Ground-state bootstrap of an anharmonic well in a magnetic field

A spinless particle of unit mass and charge moves in ℝ³, with ħ = 1, in a uniform field B = 4 along z. H = ½(p − A)² + V, with A = ½B(−y, x, 0) and
  V = −0.5x² + 0.5x⁴ − 0.5y² + 0.1y⁴ + 0.25z⁴ + 0.5x³z − xz.
Bound the ground energy E₀ on both sides.

Bounds, including those on V and trial energies, are rounded outwards (lower ones down, upper ones up). Widths, growth factors and percentages come from the printed numbers, and keep two significant digits.

Expanded,
  H = 0.5p_x² + 0.5p_y² + 0.5p_z² − 2xp_y + 2yp_x + 0.5x⁴ + 0.5x³z + 0.1y⁴ + 0.25z⁴ + 1.5x² − xz + 1.5y².
Means are averaged over the symmetries y → −y with complex conjugation; (x, y, z) → (−x, −y, −z). The equations of motion are
  i[H, x] = p_x + 2y
  i[H, y] = p_y − 2x
  i[H, z] = p_z
  i[H, p_x] = 2p_y − 2x³ − 1.5x²z − 3x + z
  i[H, p_y] = −2p_x − 0.4y³ − 3y
  i[H, p_z] = −0.5x³ − z³ + x
and stationarity gives
  O = xy: ⟨xp_y⟩ + ⟨yp_x⟩ − 2⟨x²⟩ + 2⟨y²⟩ = 0
  O = xp_x: ⟨p_x²⟩ + 2⟨xp_y⟩ + 2⟨yp_x⟩ − 2⟨x⁴⟩ − 1.5⟨x³z⟩ − 3⟨x²⟩ + ⟨xz⟩ = 0
  O = yp_y: ⟨p_y²⟩ − 2⟨xp_y⟩ − 2⟨yp_x⟩ − 0.4⟨y⁴⟩ − 3⟨y²⟩ = 0
  O = zp_z: ⟨p_z²⟩ − 0.5⟨x³z⟩ − ⟨z⁴⟩ + ⟨xz⟩ = 0
  O = p_xp_y: −2⟨p_x²⟩ + 2⟨p_y²⟩ − 2⟨x³p_y⟩ − 1.5⟨x²zp_y⟩ − 0.4⟨y³p_x⟩ − 3⟨xp_y⟩ − 3⟨yp_x⟩ + ⟨zp_y⟩ = 0
No operator lowers the ground energy, so ⟨O†[H, O]⟩ ≥ 0:
  O = x − iy: −⟨xp_y⟩ + ⟨yp_x⟩ + 2⟨x²⟩ + 2⟨y²⟩ + 1 ≥ 0
  O = p_x + ip_y: −2⟨p_x²⟩ − 2⟨p_y²⟩ + 2⟨x³p_y⟩ + 1.5⟨x²zp_y⟩ − 0.4⟨y³p_x⟩ + 3⟨xp_y⟩ − 3⟨yp_x⟩ − ⟨zp_y⟩ + 3⟨x²⟩ + 1.5⟨xz⟩ + 0.6⟨y²⟩ + 3 ≥ 0
  O = p_x − ip_y: 2⟨p_x²⟩ + 2⟨p_y²⟩ − 2⟨x³p_y⟩ − 1.5⟨x²zp_y⟩ + 0.4⟨y³p_x⟩ − 3⟨xp_y⟩ + 3⟨yp_x⟩ + ⟨zp_y⟩ + 3⟨x²⟩ + 1.5⟨xz⟩ + 0.6⟨y²⟩ + 3 ≥ 0
  O = p_x − ix: −⟨p_x²⟩ + 2⟨xp_y⟩ − 2⟨yp_x⟩ − 2⟨x⁴⟩ − 1.5⟨x³z⟩ + 2.5⟨xz⟩ + 2 ≥ 0
  O = p_z − iz: −⟨p_z²⟩ − 0.5⟨x³z⟩ − ⟨z⁴⟩ + ⟨xz⟩ + 1.5⟨z²⟩ + 0.5 ≥ 0

The lowest Landau level and V ≥ −1.078, which a sum of squares proves, give E₀ ≥ 0.922. With mixed moments, H equals 1.3 + Σ v†Gv, where the positive pivots of G's Gaussian elimination show that it is a sum of squares:
  v = (z², y², xz, x², 1), G = [0.25, 0, 0, −0.068, −0.1829; 0, 0.1, 0, 0, −0.2505; 0, 0, 0.136, 0.25, −0.2166; −0.068, 0, 0.25, 0.5, −0.3625; −0.1829, −0.2505, −0.2166, −0.3625, 1.1451], pivots ≈ 0.25, 0.10, 0.14, 0.022, 0.030
    v†Gv = 0.5x⁴ + 0.5x³z + 0.1y⁴ + 0.25z⁴ − 0.725x² − 0.4332xz − 0.501y² − 0.3658z² + 1.1451
  v = (ip_z, p_y, ip_x, z, iy, x), G = [0.5, −0.067, 0, 0.4208, 0, −0.1918; −0.067, 0.5, −0.4944, 0, −0.9893, −1; 0, −0.4944, 0.5, −0.0578, 1, 1.035; 0.4208, 0, −0.0578, 0.3658, −0.1155, −0.2834; 0, −0.9893, 1, −0.1155, 2.001, 2.071; −0.1918, −1, 1.035, −0.2834, 2.071, 2.225], pivots ≈ 0.50, 0.49, 0.0022, 0.0047, 8.8×10⁻⁴, 0.0042
    v†Gv = 0.5p_x² + 0.5p_y² + 0.5p_z² − 2xp_y + 2yp_x + 2.225x² − 0.5668xz + 2.001y² + 0.3658z² − 2.4451
So E₀ ≥ 1.3.

By themselves, squares O†O with O above weight 2 add nothing, since their leading terms can't cancel. They count in the rows that impose both ⟨O†O⟩ ≥ 0 and ⟨O†[H, O]⟩ ≥ 0. The weights are 1 for x, y and z and 2 for each momentum. The table has the least and greatest ⟨H⟩ that the constraints allow, for all O up to a weight, from exactly checked semidefinite duals. The width between them is relative to E₀ − min V ≈ 2.99.

constraints | free moments | lower | upper | width | seconds
squares only | 21 | 1.34 | none | — | 0.02
both, weight 2 | 20 | 1.34 | 2.33 | 0.33 | 0.07
both, weight 3 | 56 | 1.837 | 2.17 | 0.11 | 0.3
both, weight 4 | 121 | 1.8999 | 2.08 | 0.060 | 4
both, weight 5 | 245 | 1.90882 | 1.959 | 0.017 | 59

A trial state with 24 oscillator states a mode gives E₀ ≤ 1.90909. With constraints left out at weight 4, each bound's distance from the opposite end of the best interval, [1.90882, 1.90909], grows by the factor in brackets:

restriction | lower | upper
momenta appear in no product | 1.71 (×22) | 2.32 (×2.4)
no product of two momenta | 1.893 (×1.8) | 2.09 (×1.1)
no O above weight 2 mixes variables | 1.841 (×7.4) | 2.14 (×1.4)
⟨O†[H, O]⟩ ≥ 0 only to weight 3, stationarity kept | 1.837 (×7.8) | 2.17 (×1.5)
⟨O†O⟩ only to weight 3 | 1.859 (×5.5) | 2.12 (×1.2)

With ⟨H⟩ at most the trial state's energy, the constraints bound other means, beside uncertified values.

mean of | certified at weight 4 | an optimum with squares only
L = xp_y − yp_x | [3.74, 4.25] | 5.28
x² + y² | [2.33, 2.56] | 3.13
x² − y² | [−1.85, −1.68] | −1.87
(x² + y²)² | [7.0, 8.2] | 9.93

The trial states (x + iy)ᵐ exp(−(x² + y²)/4v − z²/1.76) have energies
  m = 0: 0.25/v + 23611/55000 + 3v + 1.8v² ≤ 2.292 at v = 0.25
  m = 1: 0.5/v − 86389/55000 + 6v + 5.4v² ≤ 2.264 at v = 0.24
  m = 2: 0.75/v − 196389/55000 + 9v + 10.8v² ≤ 2.332 at v = 0.23
At B = 0, weight 4 and a trial state put the ground energy in [0.57073, 0.57117], so the diamagnetic shift is in [1.33765, 1.33836]. Keeping the zero-field state adds B²⟨x² + y²⟩/8 ≈ 3.85, which is 190% above the shift's upper bound. In other fields, at weight 4:

B | E₀ | ⟨xp_y − yp_x⟩
2 | [1.082, 1.129] | [0.75, 1.75]
6 | [2.82, 3.07] | [3.3, 7.2]
8 | [3.77, 4.06] | [4.5, 10.1]